The 6fφ level of OH⁸⁺ at R = 5 bohr

An electron in ℝ³ has H = −½Δ − 8/r_A − 1/r_B in atomic units, with A and B fixed 5 apart. In ξ = (r_A+r_B)/5 and η = (r_B−r_A)/5, 6fφ has axial angular momentum m = 3, 2 nodes in ξ and no node in η. We enclose the 6fφ eigenvalue E.

Bounds are rounded outwards (lower ones down, upper ones up). Gaps and percentages come from the printed numbers, unless stated otherwise.

At R = 0 the level is the 6f state of charge 9, at −9/8. At large R, 6fφ becomes A's n = 6 parabolic state with n₁ = 2, n₂ = 0, at −8/9.

With E = −(2/25)p², 2r_Ar_B(H−E) splits into
X = −∂(ξ²−1)∂ + 9/(ξ²−1) + p²(ξ²−1) − 45ξ on ξ > 1 and Y = −∂(1−η²)∂ + 9/(1−η²) + p²(1−η²) − 35η on |η| < 1.
Let α be X's third eigenvalue, and β Y's lowest. Both grow with p, and they cancel at the p of 6fφ. So any p and λ with α ≥ λ ≥ −β prove E ≥ −(2/25)p², and the reverse inequalities prove the reverse.

For a lower bound take p = 3.58 and λ = −8, and put ν = 45/2p = 1125/179 and x = 7.16(ξ−1). Expand in Laguerre functions, f = x^(3/2) e^(−x/2) Σ cₖLₖ⁽³⁾(x), whose squared norms go as the binomials C(k+3,3). X is the diagonal 14.32(k+2) − ν(ν−1) − 45, plus D†D with D = x d/dx + x/2 − 946/179, minus 32.22/(x+14.32). D†D is a sum of squares that link neighbouring k. The last term is −9/4 plus more squares, since f²x/(x+14.32) is the minimum of (f−d)² + xd²/14.32 over a second series d with coefficients dₖ. Dropping the squares that reach k ≥ 4 can only lower X + 8. It leaves a diagonal tail ≥ 13.4 and this form, exact in the proof and rounded here:
−43.83c₀² − 118.0c₁² − 151.9c₂² − 17.31c₃² + (3.785c₀ + 4c₁)² + 4(2.785c₁ + 5c₂)² + 10(1.785c₂ + 6c₃)² + 2.25(c₀ − d₀)² + 9(c₁ − d₁)² + 22.5(c₂ − d₂)² + 45(c₃ − d₃)² + 0.6285(d₀ − d₁)² + 3.142(d₁ − d₂)² + 9.427(d₂ − d₃)².
Gaussian elimination, here and below on the exact form, gives the pivots 2.88 (d₀), −29.0 (c₀), 12.6 (d₁), −60.9 (c₁), 34.4 (d₂), 35.9 (c₂), 50.6 (d₃), 55.6 (c₃). Each negative one counts an eigenvalue under λ, and with 2 negative pivots, α ≥ −8.

On series Σ (2l+1)uₗPₗ⁽³⁾(η) of associated Legendre functions, Y − 8 has the form Σ C(l+3,6)[(2l+1)(l²+l−43)uₗ² + 35(l+4)(uₗ−uₗ₊₁)² + 12.8164(l+4)(l+5)(uₗ−uₗ₊₂)²/(2l+3)]. Dropping the squares that reach l ≥ 9 leaves a tail ≥ 47 and this symmetric 6×6 band matrix:
l | diagonal | to l+1 | to l+2 | pivot
3 | 107.7 | −245 | −79.75 | 108
4 | 1343 | −1960 | −587.2 | 786
5 | 9340 | −8820 | −2484 | 3448
6 | 45610 | −29400 | −7895 | 13688
7 | 153684 | −80850 | – | 52383
8 | 316511 | – | – | 112811
With no negative pivot, β ≥ 8 and E ≥ −(2/25)(3.58)² ≥ −1.026.

For an upper bound keep every square, but set the coefficients with k ≥ 4 or l ≥ 9 to zero, which can only raise α and β. At p = 3.55, λ = −8.3 and ν = 450/71, X + 8.3 gives
−44.38c₀² − 120.7c₁² − 159.8c₂² − 35.65c₃² + (3.838c₀ + 4c₁)² + 4(2.838c₁ + 5c₂)² + 10(1.838c₂ + 6c₃)² + 20(0.8380c₃)² + 2.25(c₀ − d₀)² + 9(c₁ − d₁)² + 22.5(c₂ − d₂)² + 45(c₃ − d₃)² + 0.6338(d₀ − d₁)² + 3.169(d₁ − d₂)² + 9.507(d₂ − d₃)² + 22.18d₃²,
with pivots 2.88 (d₀), −29.2 (c₀), 12.7 (d₁), −62.2 (c₁), 34.5 (d₂), 30.7 (c₂), 72.6 (d₃), −18.8 (c₃), so α < −8.3. Y − 8.3 gives Σ C(l+3,6)[(2l+1)(l²+l−43.3)uₗ² + 35(l+4)(uₗ−uₗ₊₁)² + 12.6025(l+4)(l+5)(uₗ−uₗ₊₂)²/(2l+3)], which is about −5518 at (u₃, u₄, u₅, u₆, u₇, u₈) = (100, 40, 13, 4, 1, 0). So β < 8.3 and E < −1.008.

Keeping N Laguerre and L Legendre terms, and tuning p, gives these bounds on E. The spreads are the distances between the two bounds on α, and on β, at the true p.
N | L | α spread | β spread | lower | upper | gap/(−E) | time
0 | 0 | – | – | −2.22 | none | – | 9 ms
4 | 2 | 0.1 | 30 | −1.61 | −0.91 | 69% | 8 ms
4 | 4 | 0.1 | 8 | −1.17 | −1.00 | 17% | 10 ms
4 | 6 | 0.1 | 0.2 | −1.0168 | −1.0124 | 0.43% | 7 ms
5 | 8 | 5×10⁻⁵ | 0.0009 | −1.013456 | −1.013439 | 0.0017% | 8 ms
5 | 10 | 5×10⁻⁵ | 2×10⁻⁶ | −1.01344080 | −1.01343995 | 8.4×10⁻⁵% | 9 ms
6 | 10 | 5×10⁻⁷ | 2×10⁻⁶ | −1.013440372 | −1.013440323 | 4.8×10⁻⁶% | 9 ms
The first row, with no squares, solves 16p + 22.5/p − 506.25/p² = 70.25. With long cuts but one whole group of squares omitted, the bound is −1.39 without 35(1−η) (37% too low), −1.26 without D†D (24% too low), −1.19 without p²(1−η²) (17% too low) and −1.026 without the differences of the dₖ (1.2% too low).

Uncertified, the eigenfunctions of X and Y for 6fφ have ⟨ξ⟩ = 2.083, ⟨ξ²⟩ = 5.092, ⟨η⟩ = 0.600 and ⟨η²⟩ = 0.396. So ⟨1/r_A⟩ = (2/5)(2.083 + 0.600)/(5.092 − 0.396) = 0.229, ⟨1/r_B⟩ = (2/5)(2.083 − 0.600)/(5.092 − 0.396) = 0.126. Their unrounded values give ⟨−½Δ⟩ = 0.941 and, by the virial theorem, dE/dR = 0.014.

Going through the components of 6f, cuts that reach a gap of 0.01% before rounding give:
level | ξ, η nodes | p | N | L | E
6fσ | 2, 3 | 3.7 | 6 | 12 | [−1.0782, −1.0781]
6fπ | 2, 2 | 3.6 | 6 | 11 | [−1.0478, −1.0477]
6fδ | 2, 1 | 3.6 | 5 | 9 | [−1.0278, −1.0276]
6fφ | 2, 0 | 3.6 | 5 | 8 | [−1.0135, −1.0134]
This proves 6fσ < 6fπ < 6fδ < 6fφ.